Quantum Max Cut on a graph with 7 vertices and 11 edges

On 7 qubits, hᵢⱼ = (1 − SWAPᵢⱼ)/2 projects on a singlet. Bound the top eigenvalue λ of Σ hᵢⱼ over the 11 edges 1–2, 1–4, 2–3, 3–4, 3–5, 4–5, 4–6, 4–7, 5–6, 5–7, 6–7.

Bounds are rounded outwards (lower ones down, upper ones up). Percentages come from the printed bounds, and the share of λ that the matching achieves is rounded down.

Any state's score bounds λ from below. A maximum cut, {1,3,6,7} | {2,4,5}, misses 4–5, 6–7, and scores 9/2 as a product state. Singlets on the matching 2–3, 4–7, 5–6 leave 1/4 on the other edges, and score 3 + 8/4 = 5.

From above, a star of d edges has Σh ≤ (d+1)/2, so the positive parts of 2⟨h⟩ − 1 form a fractional matching. Its dual, yᵢ + yⱼ ≥ 1 with y = 1/2 on every vertex, gives λ ≤ (11 + 3.5)/2 = 7.25.

Squares of Hermitian operators are nonnegative, and expand by h² = h and {hᵢⱼ, hᵢₖ} = (hᵢⱼ + hᵢₖ − hⱼₖ)/2.
  (3 − 2(h₁₂ + h₁₄))² = 9 − 6(h₁₂ + h₁₄) − 2h₂₄, weight 20
  (3 − 2(h₁₂ + h₂₃))² = 9 − 6(h₁₂ + h₂₃) − 2h₁₃, weight 20
  (5 − 3(h₂₃ + h₃₅) − 2h₃₄)² = 25 − 13.5(h₂₃ + h₃₅) − 10h₃₄ − 3(h₂₄ + h₄₅) − 4.5h₂₅, weight 9
  (6 − 2(h₁₄ + h₃₄ + h₄₅) − 3(h₄₆ + h₄₇))² = 36 − 10(h₁₄ + h₃₄ + h₄₅) − 13.5(h₄₆ + h₄₇) − 2(h₁₃ + h₁₅ + h₃₅) − 3(h₁₆ + h₁₇ + h₃₆ + h₃₇ + h₅₆ + h₅₇) − 4.5h₆₇, weight 12
  (2 − (h₃₅ + h₄₅ + h₅₆ + h₅₇))² = 4 − 1.5(h₃₅ + h₄₅ + h₅₆ + h₅₇) − 0.5(h₃₄ + h₃₆ + h₃₇ + h₄₆ + h₄₇ + h₆₇), weight 64
  (3 − 2(h₄₆ + h₄₇ + h₆₇))² = 9 − 6(h₄₆ + h₄₇ + h₆₇), weight 8
  (3 − 2(h₅₆ + h₅₇ + h₆₇))² = 9 − 6(h₅₆ + h₅₇ + h₆₇), weight 18
The weighted sum is ≥ 0, with constant 20×9 + 20×9 + 9×25 + 12×36 + 64×4 + 8×9 + 18×9 = 1507. Dropping non-edges, each coefficient of −h should reach 242:
  1–2: 2×20×6 = 240, short by 2
  1–4: 20×6 + 12×10 = 240, short by 2
  2–3: 20×6 + 9×13.5 = 241.5, short by 0.5
  3–4: 9×10 + 12×10 + 64×0.5 = 242
  3–5: 9×13.5 + 12×2 + 64×1.5 = 241.5, short by 0.5
  4–5: 9×3 + 12×10 + 64×1.5 = 243
  4–6, 4–7: 12×13.5 + 64×0.5 + 8×6 = 242
  5–6, 5–7: 12×3 + 64×1.5 + 18×6 = 240, short by 2 each
  6–7: 12×4.5 + 64×0.5 + 8×6 + 18×6 = 242
Since h ≤ 1, λ ≤ (1507 + 9)/242 < 6.2645.

Diagonalization certifies 5.89309 ≤ λ ≤ 5.89310. Measured from the lower end, the stars are 23% off and these squares 6.3%. At level k of a hierarchy, a semidefinite program finds the best sum of squares of degree-k polynomials in Paulis or swaps:
  Pauli level 1 (16 moments): λ ≤ 8.0001, 36% off
  swap level 1 (81 moments): λ ≤ 5.9420, 0.83% off
  Pauli level 2 (81 moments): λ ≤ 5.9057, 0.21% off
  swap level 2 (141 moments, 0.7 s): λ ≤ 5.89310, <0.001% off

Uncertified ⟨h⟩ at swap level 1 (in brackets, the top eigenstate), for one edge of each symmetry class: 0.78 (0.78) on 1–2, 0.66 (0.62) on 1–4, 0.67 (0.67) on 2–3, 0.58 (0.62) on 3–4, 0.64 (0.57) on 3–5, 0.05 (0.03) on 4–5, 0.56 (0.60) on 4–6, 0.63 (0.70) on 5–6, 0.18 (0.00) on 6–7. The relaxation puts 7.587 on the 21 pairs within {1…7}, where a total spin ≥ 1/2 allows (7 − 1)(7 + 3)/8 = 7.5. That constraint alone gives 5.9215, closing 42% of the gap.

Total spin 7/2 scores 0. For each lower total spin S, the top eigenvalue, and its bound from swap level 1 with ⟨hS²⟩ = S(S+1)⟨h⟩ imposed:
  S = 5/2, irrep [6,1], dimension 7 − 1 = 6: 3.073; bound 3.073
  S = 3/2, irrep [5,2], dimension 21 − 7 = 14: 4.805; bound 4.854
  S = 1/2, irrep [4,3], dimension 35 − 21 = 14: 5.893; bound 5.917
Only S = 1/2 has a bound reaching λ.

By the printed squares alone, the matching achieves 5/6.2645 ≥ 79.8% of λ.